The hyperfine ground state of a donor with 77 nuclei

A spin 1/2, S₁, has H = Σ A S₁·I (model values, MHz) with 1 × ³¹P (I = 1/2, A = 50), 2 × ²⁹Si (I = 1/2, A = 24), 2 × ²⁹Si (I = 1/2, A = 20), 6 × ²⁹Si (I = 1/2, A = 15), 6 × ²⁹Si (I = 1/2, A = 8), 12 × ²⁹Si (I = 1/2, A = 6), 24 × ²⁹Si (I = 1/2, A = 5) and 24 × ²⁹Si (I = 1/2, A = 3). Bound the lowest energy E₀.

Bounds are rounded outwards (lower ones down, upper ones up), term by term in the sums for δ. Errors come from the printed bounds.

E₀ is at least the sum of the minima of H's parts, and for spins a ≤ b a dot product lies between −a(b+1) and ab. Nucleus by nucleus, E₀ ≥ −50×(1/2)×(1/2 + 1) − 2×24×(1/2)×(1/2 + 1) − 2×20×(1/2)×(1/2 + 1) − 6×15×(1/2)×(1/2 + 1) − 6×8×(1/2)×(1/2 + 1) − 12×6×(1/2)×(1/2 + 1) − 24×5×(1/2)×(1/2 + 1) − 24×3×(1/2)×(1/2 + 1) = −405.

Call the groups' total spins S₂ to S₉. A star of bonds has no sign problem, so by Perron–Frobenius the ground state has each at its largest size, K = 1/2 for S₂, 2×1/2 = 1 for S₃, 2×1/2 = 1 for S₄, 6×1/2 = 3 for S₅, 6×1/2 = 3 for S₆, 12×1/2 = 6 for S₇, 24×1/2 = 12 for S₈ and 24×1/2 = 12 for S₉. Lieb–Mattis gives its total spin, S = |1/2 + 1 + 1 + 3 + 3 + 6 + 12 + 12 − 1/2| = 38. The collinear state gives E₀ ≤ −(1/2)×(50×1/2 + 24×1 + 20×1 + 15×3 + 8×3 + 6×6 + 5×12 + 3×12) = −135, and group by group E₀ ≥ −50×(1/2)×(1/2 + 1) − 24×(1/2)×(1 + 1) − 20×(1/2)×(1 + 1) − 15×(1/2)×(3 + 1) − 8×(1/2)×(3 + 1) − 6×(1/2)×(6 + 1) − 5×(1/2)×(12 + 1) − 3×(1/2)×(12 + 1) = −200.5.

Slice the couplings into nested layers, each with one coupling to a sum of spins S(…):
  26 S₁·S₂ ≥ −26×(1/2)×(1/2 + 1) = −19.5
  4 S₁·S(2,3) ≥ −4×(1/2)×(3/2 + 1) = −5
  5 S₁·S(2,3,4) ≥ −5×(1/2)×(5/2 + 1) = −8.75
  7 S₁·S(2,3,4,5) ≥ −7×(1/2)×(11/2 + 1) = −22.75
  2 S₁·S(2…6) ≥ −2×(1/2)×(17/2 + 1) = −9.5
  S₁·S(2…7) ≥ −1×(1/2)×(29/2 + 1) = −7.75
  2 S₁·S(2…8) ≥ −2×(1/2)×(53/2 + 1) = −27.5
  3 S₁·S(2…9) ≥ −3×(1/2)×(77/2 + 1) = −59.25
So E₀ ≥ −160.

For spin 1/2 and A > 0 the ground state has every group up and the central spin down, mixed with single flip-flops. Its energy is −ΣAK/2 − δ, where the secular equation reads δ = Σ A²K/(2ΣAK + 2δ − A). Here 2ΣAK = 540 and A²K = 50²×1/2 = 1250, 24²×1 = 576, 20²×1 = 400, 15²×3 = 675, 8²×3 = 192, 6²×6 = 216, 5²×12 = 300, 3²×12 = 108. The right side falls with δ, so upper and lower bounds alternate, starting from half the largest A:
  δ ≤ 25 gives δ ≥ 1250/540 + 576/566 + 400/570 + 675/575 + 192/582 + 216/584 + 300/585 + 108/587 ≥ 2.314 + 1.017 + 0.701 + 1.173 + 0.329 + 0.369 + 0.512 + 0.183 = 6.598
  δ ≥ 6.598 gives δ ≤ 1250/503.196 + 576/529.196 + 400/533.196 + 675/538.196 + 192/545.196 + 216/547.196 + 300/548.196 + 108/550.196 ≤ 2.485 + 1.089 + 0.751 + 1.255 + 0.353 + 0.395 + 0.548 + 0.197 = 7.073
  δ ≤ 7.073 gives δ ≥ 1250/504.146 + 576/530.146 + 400/534.146 + 675/539.146 + 192/546.146 + 216/548.146 + 300/549.146 + 108/551.146 ≥ 2.4794 + 1.0864 + 0.7488 + 1.2519 + 0.3515 + 0.394 + 0.5463 + 0.1959 = 7.0542
  δ ≥ 7.0542 gives δ ≤ 1250/504.1084 + 576/530.1084 + 400/534.1084 + 675/539.1084 + 192/546.1084 + 216/548.1084 + 300/549.1084 + 108/551.1084 ≤ 2.4797 + 1.0866 + 0.749 + 1.2521 + 0.3516 + 0.3941 + 0.5464 + 0.196 = 7.0555
So E₀ ≥ −(540/4 + 7.0555) = −142.0555, and E₀ ≤ −142.0542.

From above, couple spins of sizes a and b to c (a ⊗ b → c), step by step. In a coupled state Sᵢ acts as gᵢS(X) (projection theorem), with g = 1 at first. Joining X to Y adds the energy G times the product S(X)·S(Y), where G = Σ A gᵢgⱼ over the bonds between them:
  Align S(2…8) to 53/2: g = 1/53 for spin 1/2, 2/53 for spin 1, 6/53 for spin 3, 12/53 for spin 6 and 24/53 for spin 12.
  S₁ with S(2…8), 1/2 ⊗ 53/2 → 26: product (702 − 0.75 − 728.75)/2 = −13.75, G = 50×(1/53) + 24×(2/53) + 20×(2/53) + 15×(6/53) + 8×(6/53) + 6×(12/53) + 5×(24/53) = 468/53, energy −6435/53; g scales by (0.75 − 13.75)/702 = −1/54 and 55/54.
  S(1…8) with S₉, 26 ⊗ 12 → 38: product (1482 − 702 − 156)/2 = 312, G = 3×(−1/54) = −1/18, energy −52/3.
So E₀ ≤ −6435/53 − 52/3 < −138.74, with S = 38.

Diagonalizing 9 states certifies −142.0552 ≤ E₀ ≤ −142.0551 MHz. Measured from the upper end, and relative to the 7.0551 that it gains below the collinear state, the errors are 3727% for nuclei, 828% for groups, 254% for layers, <0.01% for δ's lower bound on E₀ and 47% for the coupled state. At total Sᶻ = 38, ⟨Sᶻ⟩ ≈ −0.474 for S₁, 0.490 for S₂, 0.996 for S₃, 0.997 for S₄, 2.995 for S₅, 2.999 for S₆, 5.999 for S₇, 11.998 for S₈ and 11.999 for S₉, which add up to it apart from rounding.